The ground-state spin of Fe₆Cr₆ as a sawtooth ring of 6 triangles

Sites 1, 3, 5, 7, 9, 11 are Fe³⁺ (s = 5/2); sites 2, 4, 6, 8, 10, 12 are Cr³⁺ (s = 3/2). H = Σ J Sᵢ·Sⱼ over 18 bonds (model values, cm⁻¹):
J = 20 on 1–12, 2–3, 4–5, 6–7, 8–9, 10–11
J = 12 on 1–2, 3–4, 5–6, 7–8, 9–10, 11–12
J = 10 on 1–3, 1–11, 3–5, 5–7, 7–9, 9–11
Without diagonalizing, which total spin from 0 to 24 has the least energy E(S)? M is the total Sᶻ.

Bounds are rounded outwards (lower ones down, upper ones up). Differences and the percentage come from the printed bounds.

Lieb–Mattis fails on the loop 1–2–3–1, with its 3 antiferromagnetic bonds. A best collinear state turns 3, 4, 7, 8, 11, 12 down and frustrates 1–2, 3–4, 5–6, 7–8, 9–10, 11–12, for an energy −1095 + 2×270 = −555 and |M| = 0. A matrix-product state certifies E(0) ≤ −764.17. Any sector with a lower bound above that is out.

Split H − 73M into solvable pieces, whose minima add up to a lower bound. S(A) sums the spins on the sites A, and a ⊗ b → c gives the sizes of two spins and of their sum. M′ is a piece's own M:
  8 S₁·S₁₂ − 16M′ is least at 5/2 ⊗ 3/2 → 1: 8×(−5.25) − 16×1 = −58; likewise S₂·S₃, S₄·S₅, S₆·S₇, S₈·S₉ and S₁₀·S₁₁
  2 S₁·S(2,12) − 7M′ is least at 5/2 ⊗ 3 → 5/2: 2×(−6) − 7×(5/2) = −29.5; likewise S₃·S(2,4), S₅·S(4,6), S₇·S(6,8), S₉·S(8,10) and S₁₁·S(10,12)
  5 S(1,2,3)² − 25M′ is least at spin 3/2: 5×3.75 − 25×(3/2) = −18.75; likewise S(1,11,12)², S(3,4,5)², S(5,6,7)², S(7,8,9)² and S(9,10,11)²
Bonds in several pieces get their full J: 10 + 2 = 12 on 1–2; 10 + 8 + 2 = 20 on 1–12 (and bonds equivalent by symmetry). The pieces' fields total 2×25 + 16 + 7 = 73 on 1, 3, 5, 7, 9, 11; 25 + 16 + 2×7 = 55 on 2, 4, 6, 8, 10, 12. The field missing on single spins costs at most 6×18×(3/2) = 162. Subtract the squares' s(s+1) terms, 637.5. The sum is −6×58 − 6×29.5 − 6×18.75 − 162 − 637.5 = −1437, so at M = S, E(S) ≥ −1437 + 73S. That reaches −764.17 at S ≈ 9.22, and excludes S ≥ 10.

A moment bound minimizes ⟨H⟩ requiring only ⟨O†O⟩ ≥ 0 for spin polynomials O of a given degree (at degree 3, scalars and vectors on connected sites), and that S² acts as S(S+1) in the moments used. Optimality adds two facts about a sector's lowest state: ⟨[H, Sᵢ·Sⱼ×Sₖ]⟩ = 0, and ⟨[O, [H, O]]⟩ ≥ 0 for O = Σ c Sᵢ·Sⱼ. Certified bounds on E(S) (costs are for S = 0), with a dash where one wasn't run:
S | multiplets | degree 1 (12 moments, <0.1 s) ≥ | degree 2 (389, 0.3 s) ≥ | + optimality (389, 0.6 s) ≥ | + degree 3 (1510, 3 s) ≥ | trial ≤
0 | 279,226 | −865.01 | −782.44 | −779.08 | −772.67 | −764.17
1 | 808,110 | −865.01 | −780.03 | −776.38 | −769.58 | −759.45
2 | 1,253,250 | −865.01 | −771.83 | −768.16 | −760.90 | –
3 | 1,574,235 | −862.22 | −757.32 | – | – | –
4 | 1,750,209 | −852.23 | −736.28 | – | – | –
5 | 1,781,542 | −835.11 | −708.56 | – | – | –
6 | 1,687,346 | −810.91 | −674.12 | – | – | –
7 | 1,499,811 | −779.68 | −632.94 | – | – | –
8 | 1,256,961 | −741.45 | – | – | – | –
9 | 995,604 | −696.26 | – | – | – | –
The spins not listed are already excluded.

Degree 1 removes S = 8 and 9; degree 2 removes S = 3 to 7; optimality removes none; degree 3 removes S = 2. E(0) is enclosed to 8.5 cm⁻¹ (1.1% of 764.17). The bounds don't decide between S = 0 and 1. The trial energy for S = 1 is 4.72 cm⁻¹ above that for 0, and E(1) is enclosed to 10.13.

Uncertified, symmetrized ⟨Sᵢ·Sⱼ⟩ at S = 0 in the last relaxation (trial state in brackets), for one bond of each symmetry class: 0.49 (1.61) on 1–2, −4.07 (−4.34) on 1–3, −4.70 (−5.16) on 1–12.